Casimir bounds for spins 5/2 on a chain of three edge-sharing tetrahedra

All 8 sites have spin s = 5/2. H = Σ J Sᵢ·Sⱼ over 16 bonds:
J = 1 on 1–2, 1–3, 1–4, 2–3, 2–4, 3–4, 3–5, 3–6, 4–5, 4–6, 5–6, 5–7, 5–8, 6–7, 6–8, 7–8
Bound E₀, the lowest of its 1,679,616 energies, by splitting H into solvable pieces.

Bounds are rounded outwards (lower ones down, upper ones up). Gaps, the slack and its shares come from the printed numbers.

If H is a sum of pieces, E₀ is at least the sum of their lowest eigenvalues. S(A) sums the spins on the sites A, so S(A)² = Σ s(s+1) + 2Σ Sᵢ·Sⱼ. Two such spins of sizes a and b, coupled to c (written a ⊗ b → c), have S(A)·S(B) = [c(c+1) − a(a+1) − b(b+1)]/2. Images are under the 32 symmetries generated by (7 8), (5 6), (3 4), (1 2) and (1 7)(2 8)(3 5)(4 6).

Minimizing each bond, E₀ ≥ −16×(5/2)×(5/2 + 1) = −140. That would need S₃·S(1,2,4,5,6) = −5×8.75 = −43.75, below its minimum −33.75.

A star is a site with some of its neighbours. A linear program shares the couplings among stars:
  0.5 S₃·S(1,2,4,5,6) ≥ −0.5×(5/2)×(25/2 + 1) = −16.875; likewise S₄·S(1,2,3,5,6), S₅·S(3,4,6,7,8) and S₆·S(3,4,5,7,8)
  0.5 S₁·S(2,3,4) ≥ −0.5×(5/2)×(15/2 + 1) = −10.625; likewise S₂·S(1,3,4), S₇·S(5,6,8) and S₈·S(5,6,7)
Pairs in several pieces get their full J: 2×0.5 = 1 on 1–2, 1–3, 3–4, 3–5 (and pairs equivalent by symmetry). So E₀ ≥ −4×16.875 − 4×10.625 = −110. No weights do better: ⟨Sᵢ·Sⱼ⟩ = −8.75 on 1–2, 3–4, 5–6, 7–8; −6.25 on 1–3, 1–4, 2–3, 2–4, 3–5, 3–6, 4–5, 4–6, 5–7, 5–8, 6–7, 6–8 obeys all such inequalities at this energy. But it makes S(1,2,3,4)² = 35 + 2×(−2×8.75 − 4×6.25) = −50, below its minimum 0.

Adding triangles and tetrahedra:
  0.5 S(1,2,3,4)² ≥ 0; likewise S(5,6,7,8)²
  0.5 S₃·S(5,6) ≥ −0.5×(5/2)×(5 + 1) = −7.5; likewise S₄·S(5,6), S₅·S(3,4) and S₆·S(3,4)
Pairs in several pieces get their full J: 2×0.5 = 1 on 3–5 (and pairs equivalent by symmetry). Subtract the squares' s(s+1) terms, 4×8.75 = 35. So E₀ ≥ −4×7.5 − 35 = −65. Bicliques such as S(3,4)·S(1,2,5,6) gain nothing.

S(A)², S(B)² and S(A)·S(B) commute, so mixed pieces are solvable too, bonded or not:
  0.5 S(3,4)·S(1,2,5,6) + 0.4 S(3,4)² + 0.1 S(1,2,5,6)² is least at 5 ⊗ 10 → 5: 0.5×(−55) + 0.4×30 + 0.1×110 = −4.5 [2 images]
  0.5 S(1,2)·S(3,4) + 0.3 S(1,2)² is least at 5 ⊗ 5 → 0: 0.5×(−30) + 0.3×30 = −6 [2 images]
  −0.2 S(1,2)·S(5,6) + 0.1 S(1,2)² is least at 5 ⊗ 5 → 10: −0.2×25 + 0.1×30 = −2 [2 images]
Pairs in several pieces get their full J: 0.6 + 2×0.2 = 1 on 1–2; 2×0.5 = 1 on 1–3, 3–5; 0.2 − 0.2 = 0 on 1–5; 0.8 + 0.2 = 1 on 3–4 (and pairs equivalent by symmetry). Subtract the squares' s(s+1) terms, 4×8.75 = 35. So E₀ ≥ −2×4.5 − 2×6 − 2×2 − 35 = −60.

Any state's mean energy bounds E₀ from above. A collinear state with 3, 4, 7, 8 down frustrates 1–2, 3–4, 5–6, 7–8 and gives −12×6.25 + 4×6.25 = −50. In a coupled state Sᵢ acts as gᵢS(A) (projection theorem), with g = 1 at first. Joining A to B adds the energy K times the product S(A)·S(B), where K = Σ J gᵢgⱼ over the bonds between them:
  Align S(1,5,6) to 15/2: g = 1/3, inner bonds 1×6.25 = 6.25.
  Align S(3,4,7) to 15/2: g = 1/3, inner bonds 1×6.25 = 6.25.
  S₂ with S(3,4,7), 5/2 ⊗ 15/2 → 5: product (30 − 8.75 − 63.75)/2 = −21.25, K = 2×1×(1/3) = 2/3, energy −85/6; g scales by (8.75 − 21.25)/30 = −5/12 and 17/12.
  S(2,3,4,7) with S₈, 5 ⊗ 5/2 → 15/2: product (63.75 − 30 − 8.75)/2 = 12.5, K = 1×(17/36) = 17/36, energy 425/72; g scales by (30 + 12.5)/63.75 = 2/3 and 1/3.
  S(1,5,6) with S(2,3,4,7,8), 15/2 ⊗ 15/2 → 0: product (0 − 63.75 − 63.75)/2 = −63.75, K = 1×(−5/18)×(1/3) + 8×1×(17/54)×(1/3) + 2×1×(1/3)×(1/3) = 157/162, energy −13345/216.
So E₀ ≤ 2×6.25 − 85/6 + 425/72 − 13345/216 = −6215/108, with S = 0.

method | certified E₀ | relative gap to −57.974
16 bonds | ≥ −140.000 | 141%
+ 120 stars | ≥ −110.000 | 90%
+ 15 triangles and tetrahedra | ≥ −65.000 | 12%
+ 27 bicliques | ≥ −65.000 | 12%
6 pieces as above | ≥ −60.000 | 3.5%
SDP, ⟨O†O⟩ ≥ 0 for O linear in the spins (6 moments, <0.1 s) | ≥ −70.001 | 21%
SDP, O quadratic (53 moments, <0.1 s) | ≥ −58.119 | 0.25%
collinear | ≤ −50.000 | 14%
coupled | ≤ −57.546 | 0.74%
matrix-product state (11 multiplets kept, S = 0, 1 s) | ≤ −57.974 | 0

Uncertified ⟨Sᵢ·Sⱼ⟩, averaged over images, in the matrix-product state (coupled state in brackets): 6.25 (5.90) on 1–2, −7.08 (−6.89) on 1–3, 6.25 (6.25) on 3–4, −6.59 (−6.69) on 3–5. The last split's slack, −57.974 + 60 = 2.026, divides among its pieces by how far their means in that state (from unrounded correlations) exceed their minima:
piece | mean | minimum | share with images
0.5 S(1,2)·S(3,4) + 0.3 S(1,2)² | −5.155 | −6 | 83%
0.5 S(3,4)·S(1,2,5,6) + 0.4 S(3,4)² + 0.1 S(1,2,5,6)² | −4.40 | −4.5 | 10%
−0.2 S(1,2)·S(5,6) + 0.1 S(1,2)² | −1.933 | −2 | 7%